³⁰Si in the d5/2–s1/2–d3/2 shell model with a contact force, spin 1

³⁰Si is modelled as six protons and eight neutrons outside an inert ¹⁶O core, in the finite basis of the orbits 0d5/2, 1s1/2 and 0d3/2 at ε = 0, 0.9 and 5.1 MeV. They interact only through the contact force −C b³ δ(r₁ − r₂), for oscillator orbitals of length b, with C = 60 MeV for pairs of isospin 0 and 80 MeV for isospin 1. Bound E, the lowest of the 5,328 levels with spin I = 1.

Bounds are rounded outwards (lower ones down, upper ones up). Gaps come from the printed numbers, and each set of other percentages is rounded to sum to 100%, counting any unlisted rest.

Diagonal elements of the interaction V, in MeV:
d5/2–d5/2, J = 0…5: −4.00, −1.63, −0.91, −0.91, −0.38, −1.43
d5/2–s1/2, J = 2, 3: −0.48, −1.19 (T = 0) and −0.95, 0 (T = 1)
d5/2–d3/2, J = 1…4: −3.60, −1.43, −0.74, −1.43 (T = 0) and 0, −0.46, 0, −1.52 (T = 1)
s1/2–s1/2, J = 0, 1: −3.25, −2.44
s1/2–d3/2, J = 1, 2: −1.19, −0.71 (T = 0) and 0, −0.63 (T = 1)
d3/2–d3/2, J = 0…3: −2.67, −1.20, −0.53, −1.20
Between J = 0 pairs in d5/2, s1/2, d3/2, V ≈ [−4.00, −1.37, −3.27; −1.37, −3.25, −1.12; −3.27, −1.12, −2.67].

Average over all determinants of protons (d5/2)⁶, neutrons (d5/2)⁶ (s1/2)². Pair counts times means of the unrounded V, isospin 0 then 1, are 21·(−1.286) + 45·(−0.800) for d5/2–d5/2, 6·(−0.893) + 18·(−0.397) for d5/2–s1/2 and 1·(−3.254) for s1/2–s1/2. With Σε = 1.8, this centroid, taken without regard to spin, is −76.96.

H is the sum over 91 pairs of V + (ε₁ + ε₂)/13, whose lowest eigenvalues, with their (J, T), are at least −7.153 (0, 1), −5.289 (1, 0), −2.695 (2, 1), −2.341 (0, 1) and −2.101 (3, 0). So E ≥ 91·(−7.153) ≥ −650.93. By Yang's bound one pair state holds at most 14·12/(2·24) = 7/2 pairs, so filling the multiplets gives E ≥ (21/2)·(−7.153) + (21/2)·(−5.289) + (105/2)·(−2.695) + (21/2)·(−2.341) + 7·(−2.101) ≥ −311.42.

Minimizing ⟨H⟩ over two-body density matrices that obey necessary conditions gives a lower bound. Coupled to good angular momentum, the matrix has 63 entries, with ⟨I²⟩ = 2 (which fixes the spin only on average) and ⟨T²⟩ ≥ 2. D, Q and G require ⟨O†O⟩ ≥ 0 for O = aa, a†a† and a†a, and T1 and T2 require ⟨O†O + OO†⟩ ≥ 0 for a†a†a† and a†a†a, in blocks labelled by the rank and isospin of O. Where a row's optimum clearly violates a block not yet imposed, one is named. The last row gives up isospin averaging, to fix exactly Z = 6 valence protons.
conditions | blocks, largest size | E ≥ | gap | violated eigenvalue | time
D | 10, 5 | −436.66 | 8344% | G(1, 0): −16 | 40 ms
DQ | 20, 5 | −239.50 | 3715% | G(1, 0): −4.0 | 60 ms
DG | 22, 8 | −96.92 | 369% | Q(3, 0): −0.19 | 90 ms
DQG | 32, 8 | −95.56 | 337% | T2(3/2, 1/2): −0.24 | 90 ms
+T1 | 45, 22 | −94.08 | 302% | T2(3/2, 1/2): −0.12 | 0.2 s
+T2 | 60, 66 | −90.88 | 227% | – | 1 s
+sharp Z | 64, 130 | −88.64 | 174% | – | 15 s
From above, diagonalization (49,662 states, 33 s) gives −81.22. So −88.64 ≤ E ≤ −81.22 MeV, with the lower bound from the +sharp Z row, whose own certificate isn't printed. Gaps to that upper bound are shares of 4.26 MeV, the trial state's gain below the centroid.

In the trial state, the DQG certificate's squares make up its gap of 14.34 MeV (G 82%, Q 16%, D 2%). Of its 12 G blocks, these matter most. Listed, from unrounded values, are the lowest eigenvalue at the DQ optimum, the MeV lost if the block is dropped, its squares' value in the trial state, and the main transitions in its leading square.
block | eigenvalue | loss | value | transitions
(1, 0) | −4.00 | 25 | 2.72 | 50% d3/2→d5/2, 17% d3/2→d3/2, 14% d5/2→d3/2
(1, 1) | −1.66 | 7.8 | 3.23 | 45% d3/2→d5/2, 21% d5/2→d5/2, 15% s1/2→s1/2
(3, 0) | −2.92 | 7.7 | 2.32 | 48% d3/2→d5/2, 21% d5/2→d5/2, 20% d3/2→d3/2
(2, 0) | −3.41 | 3.1 | 1.93 | 41% d3/2→s1/2, 25% s1/2→d5/2, 16% d5/2→s1/2
(2, 1) | −0.84 | 0.60 | 0.86 | 29% d3/2→d5/2, 22% d3/2→s1/2, 22% s1/2→d5/2
(4, 0) | −1.61 | 0.30 | 0.29 | 72% d3/2→d5/2, 28% d5/2→d3/2
(0, 1) | −1.52 | 0.041 | 0.31 | 84% s1/2→s1/2, 9% d3/2→d3/2, 7% d5/2→d5/2

The orbits' occupations (uncertified), and the number of pairs in the fullest J = 0 isotriplet:
optimum | d5/2 | s1/2 | d3/2 | pairs
DQ | 7.10 | 2.00 | 4.90 | 29.94
DQG | 8.76 | 2.43 | 2.81 | 3.53
+T1 | 8.66 | 2.76 | 2.58 | 3.50
+T2 | 9.23 | 2.96 | 1.82 | 3.46
diagonalization | 9.87 | 2.17 | 1.97 | 2.97

With ⟨H⟩ ≤ −81.22 added, the last rung proves that the lowest state has, on average, 6.30 to 11.85 nucleons in d5/2, 0.00 to 4.00 in s1/2 and 0.00 to 4.80 in d3/2. So d5/2 holds at least 0.15 fewer than the 12 of simple filling.